An infinite chain with unequal bonds of MgSe, with a cell of 10.6 bohr and model ions

The chain runs along x with period a = 10.6 bohr, and each cell holds Mg at (0, 0, 0) and Se at (0.4, 0, 0), given as (x/a, y, z) with y and z in bohr. The atoms are clamped model ions, with Z = 2, r_c = 1.3 for Mg, and Z = 6, r_c = 0.85 for Se. They repel as point charges, and attract an electron by −Z[erf(2r/r_c + 2) + erf(2r/r_c − 2)]/2r. Electrons, N = 8 per cell, move in all of three-dimensional space with kinetic energy p²/2 and repulsion 1/r (atomic units). Bound the ground-state energy per cell, e, in the limit of long periodic supercells. Then do the same for a second geometry (zigzag chain), with N = 8. That chain runs along x with period a = 8 bohr, and each cell holds Mg at (0, 1.2, 0) and Se at (1/2, −1.2, 0), given as (x/a, y, z) with y and z in bohr.

Bounds are rounded outwards (lower ones down, upper ones up). Gaps, percentages and bounds on energy differences come from the printed numbers.

From below. Replace the repulsion by erf(r/s)/r with s = 1.6, which is smaller and has a positive Fourier transform. Its energy then lies above its tangent at any reference charge (Onsager). Neutralize each ion by Gaussian clouds ∝ exp(−r²/w²), with the charges Mg 2 (w = 3.3); Se 6 (w = 1.6). The electrons become independent, and a cloud of charge q adds q erf(r/√(w² + s²))/r to its ion's potential, which makes it short-ranged:

r | 0.5 | 1 | 2 | 3 | 4
Mg | 0.45 | 0.086 | −0.38 | −0.16 | −0.061
Se | 1.5 | −1.3 | −0.63 | −0.12 | −0.019

The constants per cell are −N/(s√π) = −2.821 for the electrons' self-energy, −7.786 for the clouds', and 0.426 from the leftover repulsions Σqq′ erfc(d/√(w² + w′² + s²))/d between sites at distance d. They come from these pairs, at unrounded d:

pair | d | number per cell | energy
Mg–Se | 4.240 | 1 | 0.379
Mg–Se | 6.360 | 1 | 0.046
others | – | – | 0.0009

Neumann walls can only lower the levels, so cut space at a centred tube of cross-section 10 × 10. Outside it the potential exceeds −0.024, so nothing there lies below the Fermi level, −0.130. Each screened ion's potential is negative from the walls on, so adding its mirror images lowers the potential inside and makes it periodic. Those bands are certified with 3405 cosine and plane waves, where a Schur complement for the others costs 0.0030, and on 13 k-points, where concavity in k costs 0.0021. With both allowances they sum to at least −2.035, and the occupied ones, with all but the farthest waves' part of that complement, are:

band | parity | near k = 0 | sampled range | electrons | energy
1 | even in y, even in z | −0.562 | −0.562 to −0.561 | 2 | −1.123
2 | even in y, even in z | −0.179 | −0.199 to −0.179 | 2 | −0.379
3 | odd in y, even in z | −0.134 | −0.134 to −0.130 | 2 | −0.265
4 | even in y, odd in z | −0.134 | −0.134 to −0.130 | 2 | −0.265
The energies total −2.032. Concavity, the farthest waves and rounding take off another 0.003.

From above. Take Bloch orbitals that vanish on the walls (2876 waves, periodic parts frozen around each of 5 k-points). Confining the electric field to the tube can only raise its energy (Thomson), which bounds the electrostatics by an Ewald sum over mirror images, whose cores only repel. The freezing damps exchange at separation r by no more than a factor 1 − (r/29)², and what lies beyond is negative and dropped.

trial state | kinetic | ions and Hartree ≤ | exchange ≤ | e ≤ | time
unpolarized | 3.507 | −11.238 | −2.228 | −9.95 | 2 s

The lower bound depends on the clouds as follows, each with its own s. The sums list the three constants in the order above, and gaps are relative to the trial state's exchange energy.

clouds | s | constants + bands | e ≥ | gap to −9.95, over 2.228 | time
points (w = 0) | 2.4 | −1.881 − 9.403 + 0.036 − 2.188 | −13.44 | 157% | 5 s
Mg 2 (w = 3.3); Se 6 (w = 1.6) | 1.6 | −2.821 − 7.786 + 0.426 − 2.035 | −12.22 | 102% | 5 s

At fixed clouds, s trades two losses, measured here in the best trial state: the dropped repulsion erfc(r/s)/r, mirror images included, and the energy of the density's fluctuations about its mean.

s | dropped repulsion | fluctuations | constants + bands | e ≥
0.72 | 0.192 | 4.21 | −6.269 − 9.032 + 0.338 − 0.492 | −15.46
1.1 | 0.447 | 2.21 | −4.103 − 8.543 + 0.368 − 0.835 | −13.12
1.6 | 0.919 | 1.16 | −2.821 − 7.786 + 0.426 − 2.035 | −12.22
2 | 1.37 | 0.759 | −2.257 − 7.170 + 0.488 − 3.475 | −12.42
2.4 | 1.85 | 0.527 | −1.881 − 6.588 + 0.562 − 5.009 | −12.92

The walls can also be moved in. The spreads are the electrons' uncertified rms y and z.

tube | potential outside ≥ | e ≥ (Neumann) | spread | e ≤ (Dirichlet) | spread
6 × 6 | −0.29 | −13.13 | some at the floor | −8.98 | 1.11, 1.11
8 × 8 | −0.081 | −12.34 | 1.50, 1.50 | −9.79 | 1.30, 1.30
10 × 10 | −0.024 | −12.22 | 1.48, 1.48 | −9.95 | 1.40, 1.40

So −12.22 ≤ e ≤ −9.95, a gap of 0.284 per electron. Per cell it is 102% of the trial exchange energy and 23% of the upper bound's size. Narrowing the tube to 6 × 6 costs 0.91 below and 0.97 above, and there the proved floor outside, which is not sharp, limits the Fermi level. At s = 1.6 the two losses make up 40.5% and 51.1% of the gap, and the band sum's allowances 0.2%, which leaves 8.2% for the rest.

The second chain. With s = 1.6 and the clouds Mg 1 (w = 3.2) + 1 (w = 3.1); Se 6 (w = 1.6), the pair terms include 0.458 from 2 Mg–Se at 4.665 and 0.008 from 1 Mg–Mg at 8.000. In a tube of 12 × 10, the floor outside is −0.024 and the bands fill to −0.125:

band | parity | near k = 0 | sampled range | electrons | energy
1 | even in z | −0.567 | −0.567 to −0.562 | 2 | −1.129
2 | even in z | −0.162 | −0.219 to −0.162 | 2 | −0.384
3 | even in z | −0.157 | −0.158 to −0.144 | 2 | −0.303
4 | odd in z | −0.142 | −0.142 to −0.125 | 2 | −0.268
The energies total −2.084. Concavity, the farthest waves and rounding take off another 0.003.

trial state | kinetic | ions and Hartree ≤ | exchange ≤ | e ≤ | time
unpolarized | 3.436 | −11.246 | −2.203 | −10.01 | 2 s

clouds | s | constants + bands | e ≥ | gap to −10.01, over 2.203 | time
points (w = 0) | 2.4 | −1.881 − 9.403 + 0.031 − 2.205 | −13.46 | 157% | 4 s
Mg 2 (w = 3.1); Se 6 (w = 1.6) | 1.6 | −2.821 − 7.813 + 0.448 − 2.063 | −12.25 | 102% | 4 s
Mg 1 (w = 3.2) + 1 (w = 3.1); Se 6 (w = 1.6) | 1.6 | −2.821 − 7.806 + 0.466 − 2.087 | −12.25 | 102% | 4 s

s | dropped repulsion | fluctuations | constants + bands | e ≥
0.72 | 0.187 | 4.23 | −6.269 − 9.054 + 0.353 − 0.480 | −15.45
1.1 | 0.434 | 2.23 | −4.103 − 8.565 + 0.391 − 0.838 | −13.12
1.6 | 0.897 | 1.17 | −2.821 − 7.806 + 0.466 − 2.087 | −12.25
2 | 1.34 | 0.769 | −2.257 − 7.188 + 0.547 − 3.556 | −12.46
2.4 | 1.83 | 0.535 | −1.881 − 6.604 + 0.646 − 5.118 | −12.96

tube | potential outside ≥ | e ≥ (Neumann) | spread | e ≤ (Dirichlet) | spread
8 × 6 | −0.28 | −13.03 | some at the floor | −9.33 | 1.57, 1.13
10 × 8 | −0.074 | −12.34 | 1.81, 1.47 | −9.89 | 1.70, 1.30
12 × 10 | −0.024 | −12.25 | 1.78, 1.46 | −10.01 | 1.76, 1.40

So −12.25 ≤ e ≤ −10.01, a gap of 0.280 per electron. Per formula unit, the second energy minus the first lies between −2.30 and 2.21, though the upper bounds alone differ by −0.06.